Charge transfer with three strictly correlated electrons on 7 sites of a triangular lattice

A finite lattice model has three electrons, at most one per site. Along two unit vectors at 60°, the sites are A (1,0), B (2,0), C (1,1), D (2,1), E (3,1), F (0,2), G (2,2):

  A B
   C D E
  F   G

The softened Coulomb pair energy 120/(r + 1) is rounded to w = 60, 44, 40, 33 at squared distances r² = 1, 3, 4, 7. For 0 ≤ x ≤ 0.9 the mean occupations are ρ = A 0.1 + x, B 1 − x, C x, D 1 − x, E 0.4, F 0.2, G 0.3. A plan is a mixture of configurations (lists of occupied sites) with these means, and V(x) is the least mean repulsion of any plan.

The pair energies are
   B  C  D  E  F  G
A 60 60 44 33 44 33
B    60 60 44 40 40
C       60 40 60 44
D          60 44 60
E             33 60
F                40

Lower bounds. For a potential u on the sites, let c be the least of repulsion minus summed u over the 35 configurations. Averaging over a plan gives V(x) ≥ c + Σ u_i ρ_i(x), a line of slope u_A + u_C − u_B − u_D. Each u below is optimal at the stated x, and a configuration that attains c is in brackets.
1. At x = 0, u = (20, 47, 27, 47, 20, 0, 16) has c = 164 − 114 = 50 (ABD) and Σuρ = 108.8 − 47x, so V ≥ 158.8 − 47x.
2. At x = 0.9, u = (47, 43, 63, 31, 0, 31, 4) has c = 144 − 121 = 23 (ABF) and Σuρ = 86.1 + 36x, so V ≥ 109.1 + 36x.
3. Lines 1 and 2 cross at x ≈ 0.60, where u = (21, 32, 32, 36, 5, 0, 5) has c = 164 − 89 = 75 (ABD) and Σuρ = 73.6 − 15x, so V ≥ 148.6 − 15x.
4. Lines 1 and 3 cross at x ≈ 0.32, where u = (20, 43, 31, 47, 16, 0, 16) has c = 164 − 110 = 54 (ABD) and Σuρ = 103.2 − 39x, so V ≥ 157.2 − 39x.
5. Lines 2 and 3 cross at x ≈ 0.77, where u = (36, 43, 47, 31, 0, 15, 4) has c = 144 − 94 = 50 (ABF) and Σuρ = 81.8 + 9x, so V ≥ 131.8 + 9x.
6. Lines 3 and 4 cross at x ≈ 0.36, where u = (20, 32, 31, 36, 5, 0, 5) has c = 164 − 88 = 76 (ABD) and Σuρ = 73.5 − 17x, so V ≥ 149.5 − 17x.
7. Lines 2 and 5 cross at x ≈ 0.84, where u = (36, 43, 52, 31, 0, 20, 4) has c = 144 − 99 = 45 (ABF) and Σuρ = 82.8 + 14x, so V ≥ 127.8 + 14x.

Upper bounds. At both ends, and wherever the highest line changes, a plan attains it:
x = 0: 0.4 BDE + 0.3 BDG + 0.2 BDF + 0.1 ABD costs 0.4·164 + 0.3·160 + 0.2·144 + 0.1·164 = 158.8.
Lines 1 and 4, x = 1.6/8 = 0.2: 0.3 BDG + 0.2 ADE + 0.2 BCE + 0.2 BDF + 0.1 ABD costs 0.3·160 + 0.2·137 + 0.2·144 + 0.2·144 + 0.1·164 = 149.4.
Lines 4 and 6, x = 7.7/22 = 0.35: 0.35 ADE + 0.3 BCG + 0.2 BDF + 0.1 ABD + 0.05 BCE costs 0.35·137 + 0.3·144 + 0.2·144 + 0.1·164 + 0.05·144 = 143.55.
Lines 6 and 3, x = 0.9/2 = 0.45: 0.3 BCG + 0.25 ADE + 0.2 ADF + 0.15 BCE + 0.1 ABD costs 0.3·144 + 0.25·137 + 0.2·132 + 0.15·144 + 0.1·164 = 141.85.
Lines 3 and 5, x = 16.8/24 = 0.7: 0.4 ACE + 0.2 ADF + 0.2 BCG + 0.1 ABG + 0.1 ACD costs 0.4·133 + 0.2·132 + 0.2·144 + 0.1·133 + 0.1·164 = 138.1.
Lines 5 and 7, x = 4/5 = 0.8: 0.4 ACE + 0.2 ACG + 0.1 ABF + 0.1 ACD + 0.1 ADF + 0.1 BCG costs 0.4·133 + 0.2·137 + 0.1·144 + 0.1·164 + 0.1·132 + 0.1·144 = 139.
Lines 7 and 2, x = 18.7/22 = 0.85: 0.4 ACE + 0.3 ACG + 0.1 ABF + 0.1 ACD + 0.05 ADF + 0.05 BCF costs 0.4·133 + 0.3·137 + 0.1·144 + 0.1·164 + 0.05·132 + 0.05·160 = 139.7.
x = 0.9: 0.4 ACE + 0.3 ACG + 0.1 ABF + 0.1 ACD + 0.1 ACF costs 0.4·133 + 0.3·137 + 0.1·144 + 0.1·164 + 0.1·164 = 141.5.
Mixing neighbouring plans attains it in between, so V is exact throughout. Its greatest sag below its end-to-end chord is 8.52, and relative to that the largest gap was 105% with 2 lines, 21% with 3 or 4 and 2.4% with 5 or 6.

At a kink two potentials are optimal, so their difference stops a combination of counts n from fluctuating:
x | slope | in every optimal plan
0.2 | −47 → −39 | n(C) − n(BE) = −1
0.35 | −39 → −17 | n(ACF) = 1
0.45 | −17 → −15 | n(AC) = 1
0.7 | −15 → 9 | 5n(DE) + 4n(G) + n(B) = 5, and also n(BDE) = 1
0.8 | 9 → 14 | n(CF) = 1
0.85 | 14 → 36 | n(ACF) = 2
For any bias b between −15 and 9, V(x) − bx is least at x = 0.7.